Diffusion coefficient of a lattice gas whose particles have two internal states

Each site of an infinite chain is empty (0) or holds one particle, in state X or Y. Strings of adjacent sites change at these rates:
X0 ⇌ 0X: 2 both ways
XY ⇌ YX: 2 both ways
X0 ⇌ 0Y: 1/4 forward, 3/4 back
0X ⇌ Y0: 1/4 forward, 3/4 back
In equilibrium the sites are independent, and 0, X, Y have probabilities 1/3, 1/2, 1/6. Particles are conserved, so there is no gap: if nothing else is conserved, hydrodynamics predicts that a wave of small wave number k relaxes at the rate Dk². Bound the Green–Kubo coefficient D.

Bounds are rounded outwards (lower ones down, upper ones up). Percentages come from the printed bounds, and the one after “at least” is rounded down.

The density is 2/3, and the particle number's variance per site is χ = 2/9. By the Varadhan–Spohn formula, Dχ is the infimum of ΣPc(d + δG)². The sum is over the forward moves, of probability P, rate c and particle displacement d, and δG is the change in any weighted count G of local patterns. G = 0 gives Dχ ≤ (1/6)(2) + (1/6)(1/4) + (1/6)(1/4) = 5/12, so D ≤ 15/8.

Upper bounds. Let N count a pattern, with * for any site. Scaling one count optimally removes b²/A, where b = ΣPc·d·δG and A = ΣPc·δG². For G = N(XY) − N(YX), the flux Pc splits by (d, δG), apart from (0, 0), as (−1, −1): 1/288, (−1, 0): 1/48, (−1, 1): 5/288, (0, −2): 1/54, (0, −1): 2/27, (1, −1): 5/288, (1, 0): 109/432, (1, 1): 83/864, (1, 2): 1/108. The distinct gains from a pattern of up to 3 sites that contains no 0, alone or less its mirror image:
G | b | A | D ≤
N(XY) | 1/24 | 23/144 | 1.827
N(XXY) | 1/48 | 17/192 | 1.853
N(XYY) | 1/144 | 3/64 | 1.871
N(XY) − N(YX) | 1/12 | 23/72 | 1.778
N(XXY) − N(YXX) | 1/24 | 43/288 | 1.823
N(XYY) − N(YYX) | 1/72 | 41/864 | 1.857
Together, N(XY) − N(YX), N(X*Y) − N(Y*X) and N(XXY) − N(YXX) have A = [[276,−156,36], [−156,344,110], [36,110,129]]/864 and b = (1/12, 0, 1/24). The weights −A⁻¹b = (−0.308, −0.107, −0.101) remove b·A⁻¹b, and give D ≤ 1.741.

Lower bounds. Take other reversible rates a, of either sign, on the same moves, such that forward minus backward rates in a window equal h(window less its last site) − h(window less its first). Then ΣPa·δG = 0 for every G, and Cauchy–Schwarz gives Dχ ≥ (ΣPad)²/Σ(Pa²/c).
With each rule padded to 2 sites, take a = 5 for X0→0X, 3 for XY→YX, 1 for X0→0Y, −1 for 0X→Y0. Then h = 6[X] + 3[Y], where brackets test a pattern. So Dχ ≥ (7/6)²/(91/24), and D ≥ 21/13.
With each rule padded to 4 sites, take a = 47 for 0X00→00X0, 43 for 0X0X→00XX, 39 for 0X0Y→00XY, 43 for XX00→X0X0, 39 for XX0X→X0XX, 35 for XX0Y→X0XY, 39 for YX00→Y0X0, 35 for YX0X→Y0XX, 31 for YX0Y→Y0XY, 14 for 0XY0→0YX0, 18 for 0XYX→0YXX, 17 for 0XYY→0YXY, 18 for XXY0→XYX0, 22 for XXYX→XYXX, 21 for XXYY→XYXY, 17 for YXY0→YYX0, 21 for YXYX→YYXX, 20 for YXYY→YYXY, 7 for 0X00→00Y0, 10 for 0X0X→00YX, 9 for 0X0Y→00YY, 5 for XX00→X0Y0, 8 for XX0X→X0YX, 7 for XX0Y→X0YY, 5 for YX00→Y0Y0, 8 for YX0X→Y0YX, 7 for YX0Y→Y0YY, −7 for 00X0→0Y00, −5 for 00XX→0Y0X, −5 for 00XY→0Y0Y, −10 for X0X0→XY00, −8 for X0XX→XY0X, −8 for X0XY→XY0Y, −9 for Y0X0→YY00, −7 for Y0XX→YY0X, −7 for Y0XY→YY0Y. Then h = 54[*X*] − 6[*XX] − 10[*XY] + 21[*Y*] + 9[*YX] + 6[*YY] + [X*X] + 6[X*Y] − 6[XX*] + 5[XXX] + 4[XXY] + 9[XY*] − 14[XYX] − 15[XYY] + 6[Y*X] + 6[Y*Y] − 10[YX*] + 4[YXX] + 7[YXY] + 6[YY*] − 15[YYX] − 12[YYY]. So Dχ ≥ (83/9)²/(11075/48), and D ≥ 1.658.

Optimizing over all patterns, or all such rates, within a window:
sites | independent choices of a | D ≥ | D ≤ | seconds
2 | 2 | 1.615 | 1.778 | <0.01
3 | 2 | 1.615 | 1.740 | 0.01
4 | 8 | 1.659 | 1.724 | 0.1
5 | 16 | 1.663 | 1.716 | 1
6 | 54 | 1.681 | – | 0.6

So 1.681 ≤ D ≤ 1.716, a width of 2.0% of the upper bound. The uncorrelated estimate G = 0 is too high by at least 9.2%. With the same rates at other densities (a on 5 sites, G on 4):
density | bound from G = 0 | D ≥ | D ≤
2/11 | 1.875 | 1.843 | 1.848
2/5 | 1.875 | 1.787 | 1.804
6/7 | 1.875 | 1.481 | 1.636
18/19 | 1.875 | 1.329 | 1.579